Classical spins with compass terms on the NbO net, with J₁ and K₁

The infinite NbO net consists of the integer points (x, y, z) with one or two odd coordinates, with metric R² = x² + y² + z². Each site has a classical unit vector S in three dimensions, and each pair of class 1 has the energy J₁ S·S′ + K₁(n·S)(n·S′). For the separation (x, y, z) from S to S′, n is the shortest integer vector along it.

class | R² | example | pairs per site
1 | 1 | (1,0,0) to (1,1,0) | 2

Bound the ground-state energy per site, E₀, for (J₁, K₁) = (2, −3), (−1, 1), (−2, −5) and (6, 5).

Decimal bounds are rounded outwards (lower ones down, upper ones up). Gaps come from the printed bounds.

The Luttinger–Tisza method relaxes |S| = 1 on every site to ⟨|S|²⟩ = 1 on average. The energy is then a quadratic form in Fourier modes, so E₀ ≥ min λ(k), where λ is the lowest eigenvalue of Λ = ½ Σ M e^(ik·r), summed over the separations r from one sublattice to another, with M the matrix of a bond S·MS′. Here k·r = ux + vy + wz, and the sublattices are those of (0,0,1), (0,1,0) and (1,0,0). The nonzero upper entries are
Λ(1x,2x) = J₁ cos u + K₁ cos u
Λ(1x,3x) = Λ(1z,3z) = J₁ cos v
Λ(1y,2y) = Λ(1z,2z) = J₁ cos u
Λ(1y,3y) = J₁ cos v + K₁ cos v
Λ(2x,3x) = Λ(2y,3y) = J₁ cos w
Λ(2z,3z) = J₁ cos w + K₁ cos w

Symmetric points of the zone, with some exact eigenvalues, are:
k₁ = (0°, 0°, 0°): −J₁ − K₁ (×3), and six more
k₂ = (180°, 0°, 0°): J₁ + K₁ (×3), and six more
k₃ = (90°, 90°, 0°): −J₁ − K₁, −J₁ (×2), 0 (×3), J₁ (×2), J₁ + K₁
k₄ = (90°, 90°, 90°): 0 (×9)

For (2, −3), the largest singular value of M is 2 in class 1, so term by term E₀ ≥ −2·2 = −4.
In floating point, λ = −3.3723, −2.3723, −2, 0 at the symmetric points. The least found is −3.3723, at k₁. A grid of N steps along each reciprocal period misses at most B(2π/N)²/8, where B sums bounds on Λ's second derivatives in those phases. With B = 3, the grids N = 8, 64, 8192 (refined only where needed, in interval arithmetic) each have the least λ = −3.37228, and so prove E₀ ≥ −3.61, −3.3759, −3.3723, in 0.8 s.
Noncoplanar spins with periods (1,1,1), (1,−1,1), (−1,1,1), pointing along [−1285,−1084,−1084] at (1,0,0); [1084,1285,−1084] at (0,1,0); [1084,−1084,1285] at (0,0,1), have energies per site, coupling by coupling, of (−1.61029, −1.76200) and E ≤ −3.3722. So −3.3723 ≤ E₀ ≤ −3.3722. Relative to the size of the upper bound, the gaps were 19% (terms) and 0.0030% (Luttinger–Tisza, all from the grid and rounding).

For (−1, 1), the largest singular value of M is 1 in class 1, so term by term E₀ ≥ −2·1 = −2.
Here λ = −1.4142, −1.4142, −1, 0 at the symmetric points. The least found is −1.4142, at k₁ and k₂. With B = 3/2, the grids N = 8, 64, 256 each have the least λ = −1.4142, and so prove E₀ ≥ −1.53, −1.4161, −1.4144, in 10 s.
Noncoplanar spins with periods (1,1,1), (1,−1,1), (−1,1,1), pointing along [−707,500,500] at (1,0,0); [−500,707,500] at (0,1,0); [−500,500,707] at (0,0,1), have energies (−1.9143, 0.5001) and E ≤ −1.4142. So −1.4144 ≤ E₀ ≤ −1.4142. The gaps were 41% (terms) and 0.014% (Luttinger–Tisza, all from the grid and rounding).

For (−2, −5), the largest singular value of M is 7 in class 1, so term by term E₀ ≥ −2·7 = −14.
Here λ = −8, −7, −7, 0 at the symmetric points. The least found is −8, at k₁. With B = 27/4, the grids N = 8, 64, 8192 each have the least λ = −8, and so prove E₀ ≥ −8.53, −8.0082, −8.0001, in 0.9 s.
Noncoplanar spins with periods (1,1,1), (1,−1,1), (−1,1,1), pointing along [−667,−1333,−1333] at (1,0,0); [−1333,−667,−1333] at (0,1,0); [−1333,−1333,−667] at (0,0,1), have energies (−3.556296, −4.443703) and E ≤ −7.9999. So −8.0001 ≤ E₀ ≤ −7.9999. The gaps were 75% (terms) and 0.0025% (Luttinger–Tisza, all from the grid and rounding).

For (6, 5), the largest singular value of M is 11 in class 1, so term by term E₀ ≥ −2·11 = −22.
Here λ = −11, −15.6119, −11, 0 at the symmetric points. The least found is −15.6119, at k₂. With B = 51/4, the grids N = 8, 64, 8192 each have the least λ = −15.61187, and so prove E₀ ≥ −16.60, −15.628, −15.6119, in 0.5 s.
Noncoplanar spins, optimized in the 6-site cell with periods (2,0,0), (0,2,0), (0,0,2) (directions not listed), have energies (−11.75130, −3.86057) and E ≤ −15.6118. So −15.6119 ≤ E₀ ≤ −15.6118. The gaps were 41% (terms) and 0.00064% (Luttinger–Tisza, all from the grid and rounding).